Entropy of a five-state model with exclusions on the square lattice

Each site of the infinite square lattice is in one of the states a, b, c, d, e. Nearest neighbours must form one of the pairs ab, ac, ad, bc, be, de, in either order. All allowed configurations have weight 1. Bound κ = lim Z^(1/N), where Z sums these weights on a rectangle of N sites with free boundaries. The entropy per site is ln κ.

Bounds are rounded outwards (lower ones down, upper ones up). Gaps and percentages come from the printed numbers.

Let λₙ and μₙ be the growth factors of Z per row on an open strip and on a cylinder, with rows of n sites. Building Z column by column instead uses a matrix S that is symmetric, because the weights are mirror symmetric. Rayleigh's principle for S, with half of a strip as trial vector, gives κ^(n−m) ≥ λₙ/λₘ for odd m < n, and tr Sⁿ gives κⁿ ≤ μₙ for even n (Calkin–Wilf).

Each growth factor is the top eigenvalue of a transfer matrix T. Rows equivalent under spatial symmetry or exchanging a with b and d with e form one class. Entry (i, j) sums the weights of all rows of class j that can follow one of class i. Rows that are forbidden, or that nothing can follow, are left out.

Strip of 1, on a, c, d: T = [1 1 1; 2 0 0; 1 0 1] has the characteristic factor x³ − 2x² − 2x + 2, so λ₁ ≈ 2.4812.
Strip of 2, on ab, ac, ad, de: T = [1 2 2 1; 1 2 1 0; 1 1 2 1; 1 0 2 1] has the characteristic factor x³ − 6x² + 5x + 4, so λ₂ ≈ 4.7785. Closing it changes nothing, so μ₂ = λ₂.
Strip of 3, on aba, abc, abe, aca, acb, ada, ade, cac, cad, dad, ded: T = [1 2 2 1 0 1 2 1 2 1 1; 1 1 1 1 1 1 1 0 0 0 0; 1 1 2 1 0 1 2 0 1 1 1; 1 2 2 0 0 0 0 2 2 1 0; 0 2 0 0 0 0 0 2 2 0 0; 1 2 2 0 0 1 2 1 2 1 1; 1 1 2 0 0 1 2 0 1 1 1; 1 0 0 2 2 1 0 0 0 0 0; 1 0 1 1 1 1 1 0 0 0 0; 1 0 2 1 0 1 2 0 0 1 1; 1 0 2 0 0 1 2 0 0 1 1] maps (39, 20, 33, 25, 11, 36, 31, 15, 18, 29, 27) to (375, 195, 322, 240, 106, 350, 297, 147, 175, 284, 259), so 297/31 ≤ λ₃ ≤ 147/15. Numerically, λ₃ ≈ 9.6825.
Cylinder of 3, on abc alone: μ₃ = 2.
Cylinder of 4, on abab, abac, abad, abed, acac, acad, acbc, adad, aded, dede: T = [1 4 4 4 2 4 0 2 4 1; 1 3 3 2 1 2 1 1 1 0; 1 3 4 4 1 3 0 2 4 1; 1 2 4 4 0 2 0 2 4 1; 1 2 2 0 2 2 2 1 0 0; 1 2 3 2 1 2 1 1 1 0; 0 2 0 0 2 2 2 0 0 0; 1 2 4 4 1 2 0 2 4 1; 1 1 4 4 0 1 0 2 4 1; 1 0 4 4 0 0 0 2 4 1] maps (40, 22, 37, 34, 15, 21, 7, 35, 32, 29) to (753, 416, 695, 637, 279, 394, 130, 652, 594, 551), so 594/32 ≤ μ₄ ≤ 551/29. Numerically, μ₄ ≈ 18.735.

Each eigenvalue lies between a Rayleigh quotient and the largest ratio (Tv)ᵢ/vᵢ of a positive vector (Collatz–Wielandt), and what follows uses those enclosures unrounded, or the exact values. The table takes the best m, and gives the least gap so far in ln κ over the entropy, Δ ≈ 0.731 per site. The time at n = 5 includes finding μ₅.
n | m | κ ≥ | κ ≤ | gap/Δ | time
2 | 1 | 1.9258 | 2.1860 | 17% | <0.01 s
3 | 1 | 1.9754 | – | 14% | <0.01 s
4 | 3 | 2.0602 | 2.0805 | 1.3% | 0.02 s
5 | 3 | 2.0660 | – | 0.96% | 0.07 s
6 | 5 | 2.0751 | 2.0768 | 0.11% | 0.5 s
7 | 5 | 2.0756 | – | 0.079% | 0.5 s
8 | 7 | 2.07641 | 2.07656 | 0.0099% | 17 s

Parity matters here: μ₃^(1/3) = 1.260 is below κ.

Altogether 0.730640 ≤ ln κ ≤ 0.730713. Averaging each interaction independently, like Pauling, gives κ ≈ 5 × (12/25)² = 1.1520, whose logarithm lies 81% of Δ below the lower bound.